A particle in a floor plan of nine rectangles

· · A ·
B C D E
F G · ·
H I · ·

The columns are 1, 1, 2 and 4 wide, and the rows, from the top, 3, 4, 1 and 3 high. Bound the lowest eigenvalue λ of the continuum −∇² in the lettered region, with ψ = 0 on its walls. Is the five-point finite-difference eigenvalue a bound here?

Bounds are rounded outwards (lower ones down, upper ones up). Gaps and percentages come from the printed bounds.

Enlarging the region lowers λ, so the enclosing 8×11 box gives λ ≥ π²(1/64 + 1/121) ≥ 0.2357. Rounding it into a disc of the same area 46 also lowers it (Faber–Krahn), so λ ≥ 2.4048²π/46 ≥ 0.3949. Along a wall-to-wall chord of length ℓ, the kinetic energy is at least π²/ℓ² per unit probability. Summed over the axis-parallel chords through a point, 1/ℓ² is 1/64 + 1/64 = 1/32 in B and C; 1/64 + 1/49 = 113/3136 in D; 1/64 + 1/16 = 5/64 in E; 1/64 + 1/4 = 17/64 in F, G, H and I; 1/49 + 1/4 = 53/196 in A. So λ ≥ π²/32 ≥ 0.3084.

The inscribed 8×4 rectangle BCDE gives λ ≤ 5π²/64 ≤ 0.7711. A better trial state mixes the normalized ground states of three rectangles, each extended by zero: u₁ on BCDE (8×4, level 0.7711), u₂ on BCFGHI (2×8, level 2.622) and u₃ on AD (2×7, level 2.669). Where they overlap, (∫uᵢuⱼ, ∫∇uᵢ·∇uⱼ) is (0.144, 0.0445) for u₁u₂; (0.403, 0.144) for u₁u₃. These are rounded to the safe side, and ψ = 20u₁ + u₂ + 2u₃ has ∫ψ² ≥ 443 and ∫|∇ψ|² ≤ 335.038, so λ ≤ 0.7563.

Hersch's method gives each shared edge its own number p, and adds p∫ψ² over that edge to the energy on one side and −p∫ψ² on the other, which changes nothing in total. Each rectangle then separates into intervals with these Robin coefficients at their ends (∞ at walls), and λ is at least the lowest rectangle's level. The table gives each interval's two coefficients and its ground state, with rounded constants and coordinates measured within the rectangle, and adds up the exact levels, each rounded down.

rectangle | x ends: ground state | y ends: ground state | level ≥
A | (∞, ∞): sin(πx/2) | (−1.34, ∞): sinh(1.34(3−y)) | 2.467 − 1.794 = 0.673
B | (∞, −0.9): sin(0.542x) | (0.82, ∞): sin(0.623(4−y)) | 0.294 + 0.388 = 0.682
C | (0.9, −0.34): sin(0.462x + 0.47) | (1.66, ∞): sin(0.687(4−y)) | 0.213 + 0.472 = 0.685
D | (0.34, 0.17): cos(0.479x − 0.62) | (∞, 1.34): sin(0.670y) | 0.229 + 0.448 = 0.677
E | (−0.17, ∞): sin(0.237(4−x)) | (∞, ∞): sin(πy/4) | 0.056 + 0.616 = 0.672
F | (∞, −0.58): sin(1.08x) | (1.4, −0.82): sinh(0.692y + 0.54) | 1.159 − 0.479 = 0.680
G | (0.58, ∞): sin(1.87(1−x)) | (1.27, −1.66): cosh(1.68y + 0.99) | 3.501 − 2.810 = 0.691
H | (∞, 0.09): sin(1.63x) | (∞, −1.4): sinh(1.40y) | 2.644 − 1.959 = 0.685
I | (−0.09, ∞): sin(1.51(1−x)) | (∞, −1.27): sinh(1.27y) | 2.284 − 1.610 = 0.674

Hence λ ≥ 0.672, set by E. Subdividing tightens this. Each row below uses the optimal p on its grid for the lower bound, and Rayleigh–Ritz with piecewise biquadratic functions for the upper one. Graded parts grow as 1:3:5:… from both ends.

parts per side | numbers p | functions | lower | upper | gap/upper | time
1 | 10 | 21 | 0.677 | 0.733 | 7.6% | 6 ms
2 equal | 56 | 113 | 0.688 | 0.723 | 4.8% | 10 ms
4 equal | 256 | 513 | 0.700 | 0.717 | 2.4% | 30 ms
8 equal | 1088 | 2177 | 0.7072 | 0.7150 | 1.1% | 0.1 s
8 graded | 1088 | 2177 | 0.7109 | 0.7143 | 0.48% | 90 ms
16 graded | 4480 | 8961 | 0.71308 | 0.71404 | 0.13% | 0.5 s

The certificate's 0.672 closes 87% of the gap between Faber–Krahn's 0.3949 and the upper bound 0.71404.

On a box, the five-point Laplacian always underestimates λ. On this region it gives, in floating point:

spacing | inner points | eigenvalue | verdict
1/2 | 147 | 0.72007 | too high
1/3 | 358 | 0.71883 | too high
1/4 | 661 | 0.71777 | too high
1/6 | 1543 | 0.71649 | too high
1/8 | 2793 | 0.71581 | too high
1/12 | 6397 | 0.71513 | too high
1/16 | 11473 | 0.71480 | too high

So it is not a lower bound here.